The Hartree–Fock weight in 5,6-dihydroxyindole, from energy moments

5,6-Dihydroxyindole, C₈H₇NO₂, has the SMILES Oc1cc2cc[nH]c2cc1O, whose order numbers its heavy atoms. It is held planar, with these (y, z) in Å: O1 (1.23, −2.90), C2 (0.65, −1.64), C3 (1.36, −0.45), C4 (0.65, 0.76), C5 (1.02, 2.15), C6 (−0.14, 2.88), N7 (−1.22, 2.02), C8 (−0.77, 0.72), C9 (−1.49, −0.48), C10 (−0.77, −1.66), O11 (−1.42, −2.87), H on O1 (2.20, −2.81), H on O11 (−0.73, −3.56). The other hydrogens lie on the outer bisectors, with C–H = 1.09 Å and N–H = 1.01 Å. Ĥ is the Coulomb Hamiltonian of 8 of its 14 valence π electrons (70 electrons in all are frozen) in 8 orbitals: π₄² π₅² π₆² π₇² of Hartree–Fock (RHF) in 6-31G, and the 4 virtual π combinations closest to the STO-3G space. Its rounded integrals define a finite-basis problem, not the continuum one. Energies are in mEh, with totals counted from E(RHF) = −510.976 Eh. The Fock levels are π₄ −441 (21% on C3), π₅ −383 (26% on C5), π₆ −296 (20% on C2), π₇ −274 (21% on C6), π₈ 200 (25% on C3), π₉ 249, π₁₀ 332 (33% on C5) and π₁₁ 467 (22% on C4). Percentages are uncertified weights of orbitals on atoms and, below, of vectors in excitations i → a of the RHF determinant (only the largest are listed).

ψ is the lowest of 1764 ¹A′ states (in Cs), with energy E₀. Bound w = |⟨Φ|ψ⟩|², for the RHF determinant Φ, from its Lanczos coefficients a_k (diagonal) and b_k, which encode its energy moments, and a sharp floor under the second level. Bounds are rounded outwards. Widths are taken from the printed bounds; other table entries, intermediate steps and diagnostics use unrounded values.

As exceptions, (V/D)², the share of the variance and the share of the slack come from the printed numbers.

The second ¹A′ level (29% π₆ → π₈), rounded down, is β = 164. A verified Cholesky factorization of Ĥ − β plus a rank-one term proves that only ψ lies below it (this step needs the whole matrix, and is not timed below). So w is Φ's whole weight below 164. These are the heaviest excitations in ψ, each with the norm V and mean energy D of its part of ĤΦ, and the first-order weight (V/D)² (all uncertified):
excitation | coupling V | energy D | (V/D)² | weight in ψ
π₅ π₇ → π₈ π₁₀ | 62 | 890 | 0.0049 | 0.0089
π₆ π₇ → π₈ π₉ | 71 | 721 | 0.0097 | 0.0088
π₇² → π₈² | 50 | 589 | 0.0072 | 0.0063
π₆² → π₉² | 51 | 697 | 0.0054 | 0.0050
π₄ π₆ → π₉ π₁₁ | 46 | 1170 | 0.0015 | 0.0033

Their V² make up 29% of the variance, b₁² = 235.88². With a₁ = 0, Cantelli's inequality gives w ≥ 164²/(164² + 235.88²) ≈ 0.325. Next, a₂ = 849.34, so the Ritz values are 424.67 ∓ √(424.67² + 235.88²) = −61.11 and 910.45. As E₀ is below the first, averaging (Ĥ − 910.45)² in Φ gives w ≤ (235.88² + 910.45²)/971.56² ≈ 0.938 (Gauss). For the other side, the pivots of the Lanczos matrix minus β start from d₁ = −164, with d₂ = 849.34 − 164 + 235.88²/164 = 1024.6. Closing the chain with a* = β + b₂²/d₂ = 164 + 389.52²/1024.6 = 312.1 makes β an eigenvalue, with the levels −96.8, 164 and 1094.2 (Gauss–Radau) and the lowest eigenvector (1, −0.4102, 0.3908). No spectrum with these moments has less weight below β (Chebyshev–Markov–Stieltjes), so w ≥ 1/(1 + 0.4102² + 0.3908²) > 0.756.

Repeating this for 8 steps (8 ms to find a_k and b_k), the lowest levels also enclose E₀ (Lehmann, Ritz). The last column uses the uncertified w = 0.90582:
k | a_k | b_k | d_k | a* | E₀ ≥ | E₀ ≤ | w ≥ | w ≤ | width/(1 − w)
1 | 0 | 236 | −164 | −175 | −339.3 | 0 | 0.325 | 1 | 7.2
2 | 849 | 390 | 1025 | 312 | −96.8 | −61.1 | 0.756 | 0.938 | 1.9
3 | 1324 | 606 | 1012 | 526 | −75.9 | −68.7 | 0.866 | 0.917 | 0.54
4 | 1598 | 723 | 1072 | 652 | −72.2 | −70.3 | 0.893 | 0.910 | 0.18
5 | 1940 | 823 | 1289 | 690 | −71.21 | −70.75 | 0.9022 | 0.9068 | 0.049
6 | 2081 | 854 | 1391 | 688 | −70.96 | −70.84 | 0.9048 | 0.9062 | 0.015
7 | 1945 | 871 | 1257 | 767 | −70.898 | −70.866 | 0.90552 | 0.90593 | 0.0044
8 | 2071 | 930 | 1303 | 827 | −70.8824 | −70.8732 | 0.90572 | 0.90586 | 0.0015

At k = 3, 78% of the slack is in the lower bound, whose spectrum puts 0.071 at 164. The true second level has 1.2×10⁻⁸, and the heaviest excited levels have 0.024 at 457 (14% π₇² → π₈ π₉), 0.0037 at 694 (10% π₆ π₇ → π₈ π₁₁) and 0.0026 at 947 (3.7% π₇² → π₁₁²), uncertified. Lowering β to 47 or −24 would leave w ≥ 0.769 or 0.423. Knowing E₀ = −70.88 would give Eckart's w ≥ 164/234.88 ≈ 0.698, and Gordon's w ≤ 1/(1 + (70.88/235.88)²) ≈ 0.918, and then [0.880, 0.909] at k = 2, [0.9005, 0.9064] at k = 3 and [0.9045, 0.9060] at k = 4.